Frustrated array of π junctions on the triangular lattice: moment bootstrap

On the infinite triangular lattice, each site has a phase θ and an integer charge n = −i∂/∂θ. A site has 6 neighbours. With θ_ij = θ_i − θ_j,
H = ½ Σ n_i² + 0.2 Σ_⟨ij⟩ cos θ_ij.
Bound the ground-state energy per site, e.

Bounds and proved ranges are rounded outwards (lower ends down, upper ends up). Gaps come from the rounded bounds.

A first lower bound is an uncertainty relation. Let C + iS = −0.2 Σ_j exp i(θ − θ_j) around a site, so that C² + S² ≤ 1.44. For A = n − i(1/2)S, A†A ≥ 0 reads n² ≥ ½C − ¼S². A site's energy is at least ½n² − ½C ≥ (1/8)C² − ¼C − 0.18, so e ≥ −0.305.

Trial states give the upper bounds −0.0048 from a mean-field product with |⟨exp iθ⟩| = 0.42; −0.0165 from a product of clusters of 3 sites.

The bootstrap works with the moments of a large periodic lattice's ground state, which stays a ground state when averaged over the space group, complex conjugation, the global phase and (θ, n) → (−θ, −n). Let 1 be a neighbour of site 0, with a prime for another such neighbour, and average over the choices. Products are Weyl-ordered. Then
e = ½⟨n²⟩ + 0.6⟨cos(θ₀ − θ₁)⟩.
Minimizing this under constraints that the ground state obeys gives a lower bound. For any operators O, the matrix ⟨O†O′⟩ is positive (positivity), and ⟨[H, O]⟩ = 0 (stationarity). As no O can lower the energy, the matrix G(O, O′) = ½⟨O†[H, O′] + O′†[H, O]⟩ is positive too (stability). For example,
⟨[H, n₀ exp i(θ₀ − θ₁)]⟩ = 0.1 + ½⟨cos(θ₁ − θ₁′)⟩ − ⟨n₀n₁ cos(θ₀ − θ₁)⟩ + ⟨n₀² cos(θ₀ − θ₁)⟩ − 0.1⟨cos(2θ₀ − 2θ₁)⟩ − ½⟨cos(2θ₀ − θ₁ − θ₁′)⟩ = 0
G(n, n) = −0.6⟨cos(θ₀ − θ₁)⟩
G(exp(iθ), exp(iθ)) = 1/2
G(n exp(iθ), n exp(iθ)) = 1/8 + (3/2)⟨n²⟩ − 0.6⟨cos(θ₀ − θ₁)⟩
G(exp(iθ), n exp(iθ)) = 1/4 + ⟨n²⟩

The first rung is positivity for the operators 1, n₀, and n_j and exp ±iθ_0j for the 6 neighbours j of site 0. Later rungs add stationarity and stability, which grow with the moments in use, and these groups of operators (not counting any that the first rung has):
phases (19 operators): exp iθ within two steps
far (60 operators): n and exp iθ_ij on bonds with an end within one step
two-step (54 operators): exp iθ_ik for two-step paths ijk that contain site 0
doubles (12 operators): exp 2iθ_ij on bonds at site 0
kicks (38 operators): exp iθ_i times 1, n_i, n_j or exp iθ_ij on the same bonds
currents (24 operators): n_i exp ±iθ_ij there
Each dual certificate is checked in interval arithmetic. Its residual is controlled by a priori bounds from ⟨n²⟩ ≤ 1.3, which holds because e is at most the energy of n = 0.

Each row keeps the earlier constraints. Where there was a choice, the first column shows the gap that each candidate would leave, and the best was taken. Gaps to −0.0165 are relative to the best trial state's gain over the state n = 0, which is 0.0165.
gap if added | added | moments | largest matrix | e ≥ | gap | seconds (other candidates excluded)
– | first rung | 11 | 20 | −0.1244 | 654% | 0.02
phases 654%, far 631%, two-step 430%, doubles 654%, kicks 359%, currents 362%, stationarity 654%, stability 654% | kicks | 33 | 38 | −0.0758 | 359% | 0.02
phases 345%, far 358%, two-step 353%, doubles 359%, currents 359%, stationarity 352%, stability 358% | phases | 46 | 50 | −0.0734 | 345% | 0.04
far 345%, two-step 344%, doubles 345%, currents 345%, stationarity 339%, stability 333% | stability | 198 | 50 | −0.0715 | 333% | 0.2
far 332%, two-step 318%, doubles 333%, currents 304%, stationarity 314% | currents | 198 | 50 | −0.0667 | 304% | 0.3
far 295%, two-step 266%, doubles 303%, stationarity 293% | two-step | 313 | 98 | −0.0604 | 266% | 0.6
far 261%, doubles 264%, stationarity 256% | stationarity | 313 | 98 | −0.0587 | 256% | 0.8
far 252%, doubles 255% | far | 377 | 146 | −0.0580 | 252% | 1
– | doubles | 460 | 158 | −0.0580 | 252% | 2
The last rung has 47 stationarity equations. Its gap is 300% without currents, 278% without two-step, 262% without stability, 260% without stationarity, 255% without far and still 252% without any one of doubles, phases or kicks.

Some optimal moments of the first and last rungs follow. They are uncertified, and quantities at an optimum use their unrounded values. Extremizing a moment on the last rung, with the energy held below the best trial state's, proves a range for it. A dash marks a first-rung moment that isn't in e.
moment | first rung | last rung | proved range
⟨n²⟩ | 0.11 | 0.12 | 0.04 to 0.30
⟨cos(θ₀ − θ₁)⟩ | −0.30 | −0.20 | −0.28 to −0.08
⟨n₀n₁⟩ | – | −0.02 | −0.07 to 0.07
⟨cos(2θ₀ − 2θ₁)⟩ | – | −0.002 | −0.10 to 0.11
At the last optimum, G(exp(iθ), n exp(iθ))² ≤ G(exp(iθ), exp(iθ)) G(n exp(iθ), n exp(iθ)) reads 0.370² ≤ 0.500 × 0.422. In all, −0.0580 ≤ e ≤ −0.0165. Fitted to the last rung's moments, the operator A ≈ n₀ + 0.2i Σ_j sin θ_0j + 0.019i Σ_j sin 2θ_0j has ⟨A†A⟩ = 0.0025 before rounding, against 0.12 for its first term alone, so its square is a nearly tight constraint.

With kicks, phases, stability, currents and two-step added, at other Josephson couplings:
factor | e ≥ | trial state's e | ⟨n²⟩
1/4 | −0.0037 | −0.0014 | 0.002 to 0.023
1/2 | −0.0148 | −0.0055 | 0.007 to 0.096
2 | −0.209 | −0.132 | 0.07 to 0.56
4 | −0.594 | −0.500 | 0.26 to 0.77